Which of these steps are valid? Checking proposed lower bounds for the ⁴P energy of K¹⁴⁺

In K¹⁴⁺, N = 5 electrons move around a fixed nucleus of charge Z = 19. In atomic units their nonrelativistic Hamiltonian is H = Σ h_i + Σ 1/r_ij, with h = −½∇² − Z/r and the second sum over the 10 pairs. We bound E, the lowest energy with total spin S = 3/2, orbital angular momentum L = 1 and even parity, in the continuum and not just in a basis set. H conserves those and the z components of S and L, so we fix them all. States and levels of H always mean those of this sector. Working is shown rounded, but the final bounds have been verified in interval arithmetic from the exact integrals. Bounds on E are rounded outwards, and other bounds may be too. Some working uses unrounded values, so its last digits may not match, and a number printed as zero may only be small.

Shells and pairs
The levels of h are −Z²/2n², which is −180.5 for the K shell (1s) and −45.125 for the L shell (2s and 2p). Call everything orthogonal to them external, or X. There h ≥ −Z²/18 = −20.06. The lowest occupation of the shells is K²L³, with a one-electron energy of −(11/8)Z² = −496.375. Its only ⁴P term comes from the configuration 1s² 2s 2p². Call it Φ. Here are the hydrogenic pair states, with the mean number of pairs that Φ has in each.
pair | number | ⟨r₁₂⟩ | ⟨1/r₁₂⟩
1s² ¹S | 1 | 0.1151 | 11.88
1s2s ¹S | 1/2 | 0.3248 | 4.405
1s2s ³S | 3/2 | 0.3296 | 3.571
1s2p ¹P° | 1 | 0.2689 | 4.938
1s2p ³P° | 3 | 0.2832 | 4.289
2s² ¹S | 0 | 0.4455 | 2.857
2s2p ¹P° | 0 | 0.3540 | 3.637
2s2p ³P° | 2 | 0.4688 | 2.523
2p² ¹S | 0 | 0.3596 | 4.119
2p² ³P | 1 | 0.3799 | 3.117
2p² ¹D | 0 | 0.3718 | 3.518
The pairs 2s² ¹S and 2p² ¹S have the same symmetry. The element between them is 0.09935 for r₁₂.

The upper bound
Summed over the pairs, the repulsion is 11.88 + (1/2)·4.405 + (3/2)·3.571 + 4.938 + 3·4.289 + 2·2.523 + 3.117 = 45.40, so the hydrogenic state has the energy −450.97. With Z − q in place of Z in its orbitals, it has −(11/8)(Z² − q²) + 2.390(Z − q). That is least at q = 0.869, and gives E ≤ −452.01. Hydrogenic orbitals with the separate charges 18.7 for 1s, 17.7 for 2s and 16.7 for 2p, made orthogonal in order of n, give E ≤ −452.79.

A valid lower bound to start from
Bazley's inequality says that 1/r₁₂ ≥ Π(Π r₁₂ Π)⁻¹Π for any projector Π on pair states. For each pair we may choose Π according to where the other electrons are, since that commutes with everything that acts on the pair. Take Π to project on the KK, KL or LL pair states, whichever makes the number of K electrons 2. The resulting Hamiltonian conserves the occupation of the shells. With two K electrons, each pair within the K and L shells keeps a repulsion of 1/⟨r₁₂⟩. The exception is 2s² ¹S with 2p² ¹S, whose 2 × 2 matrix has to be inverted. That gives them 2.392 and 2.964, with −0.6609 between them. All other pairs keep nothing.

Φ keeps a repulsion of 8.686 + (1/2)·3.079 + (3/2)·3.034 + 3.719 + 3·3.531 + 2·2.133 + 2.632 = 35.99, which gives an energy of −460.39. Each other occupation that occurs in the sector has a floor under its energy.
occupation | one-electron energy ≥ | lowest term | repulsion kept | floor
K²L²X | −471.31 | 1s² 2s 2p ³P° | 24.07 | −447.24
K²LX² | −446.24 | 1s² 2s ²S | 14.78 | −431.46
Of the remaining occupations that symmetry doesn't rule out, K²X³ has the lowest floor, −412.48.
So −460.39 ≤ E ≤ −452.79. Here, as exercises, are some proposals for other steps that a proof might take. We set them knowing the answers, and any of them may be wrong on purpose. An operator inequality has to hold in every state, so one test function can refute it, but only an argument can confirm it.

Proposal 1
Give both ψ = 1s2p ¹P° and the excited pair ψ′ = 1s3p ¹P° some repulsion, with 1/r₁₂ ≥ 3.27|ψ⟩⟨ψ| + 0.92|ψ′⟩⟨ψ′|.
Check: The mean distances are 0.2689 and 0.6622, whose inverses are 3.72 and 1.51, so each term would be valid alone. But the two states have the same symmetry, and r₁₂ has an element of size 0.0932 between them. The sum is valid exactly if the 2 × 2 matrix of r₁₂ is at most diag(1/3.27, 1/0.92). The diagonal margins are 0.0370 and 0.425, and their geometric mean, 0.125, has to be at least that element. So the step is valid. The second coefficient could go up to 1.11.

Proposal 2
Turn a pair term into a one-electron term. If there are n 2p electrons, the number of pairs among them is at least 1.5n − 1.
Check: There are n(n − 1)/2 pairs. In Φ that is 1, against 2. Completing the square for any real n would need the constant 2²/2 = 2. But n is a whole number, and 1.5n − n(n − 1)/2 is then at most 2, which it reaches at n = 2. So the step is false.

Proposal 3
Let each K electron screen the others like a point charge of 0.8. That is, for a pair with exactly one electron in the 1s orbital, take the mean of 1/r₁₂ to be at least 0.8 times the other electron's mean of 1/r.
Check: An L electron has ⟨1/r⟩ = Z/4. So the KL pairs of Φ would need a repulsion of at least 22.8, and have (1/2)·4.405 + (3/2)·3.571 + 4.938 + 3·4.289 = 25.4. So it holds in Φ. But it is false as an inequality, since an electron close to the nucleus has any large 1/r, while the potential of the 1s cloud never exceeds 19.

Proposal 4
Use the screened 2p orbitals of charge 16.7, with projector p, in place of the hydrogenic ones. For l = 1, bound the one-electron operator by h ≥ −45.30p − 29(1 − p).
Check: In the screened orbital itself ⟨h⟩ = −44.46, so no harm shows there. But h couples it to other orbitals. Its squared overlap with the true 2p is [4·16.7·19/35.7²]⁵ = 0.9794. In the true orbital the left side is −45.12, and the right side is −45.30·0.9794 − 29·0.0206 = −44.96. So the step is false. To find a valid coefficient, note that h + 29 has one negative level with l = 1, and that the next level of h is −20.06. So the mean of its inverse in the screened orbital is at most G = −0.9794/16.12 + 0.0206/8.94 = −0.05844. Since that is negative, h + 29 ≥ p/G. Any coefficient of p up to −29 + 1/G = −46.12 is therefore valid.

Proposal 5
Replace the repulsion by a simpler function, with 1/r₁₂ ≥ 5.7 − 9.7r₁₂.
Check: The function 1/r + 9.7r is least at r = 1/√9.7 = 0.321, where it is 6.23. That has to be at least 5.7, so the step is valid. Summed over the pairs of Φ, the right side has the mean 10·5.7 − 9.7·3.21 = 25.9, against the 36.0 that Bazley's inequality keeps.

Proposal 6
For ψ = 2s2p ³P°, start from Bazley's inequality for a higher power, 1/r₁₂² ≥ |ψ⟩⟨ψ|/⟨r₁₂²⟩, and take the square root of both sides.
Check: The two sides don't commute, but powers between 0 and 1 preserve inequalities between positive operators all the same (Löwner and Heinz). So the step is valid. With ⟨r₁₂²⟩ = 0.249 it keeps 2.00, against 1/⟨r₁₂⟩ = 2.13.

Proposal 7
For the pair state ψ = 1s2s ³S, use 1/r₁₂ ≥ w|ψ⟩⟨ψ| with w = 1/√⟨r₁₂²⟩.
Check: Here w = 1/√0.1247 = 2.83. The sharpest test is the function f = r₁₂ψ, for which the left side is ⟨f|1/r₁₂|f⟩ = ⟨r₁₂⟩ = 0.330 and the right side is w⟨r₁₂⟩² = 0.308. So the step is valid, and follows from Bazley's inequality, which keeps 1/0.3296 = 3.03.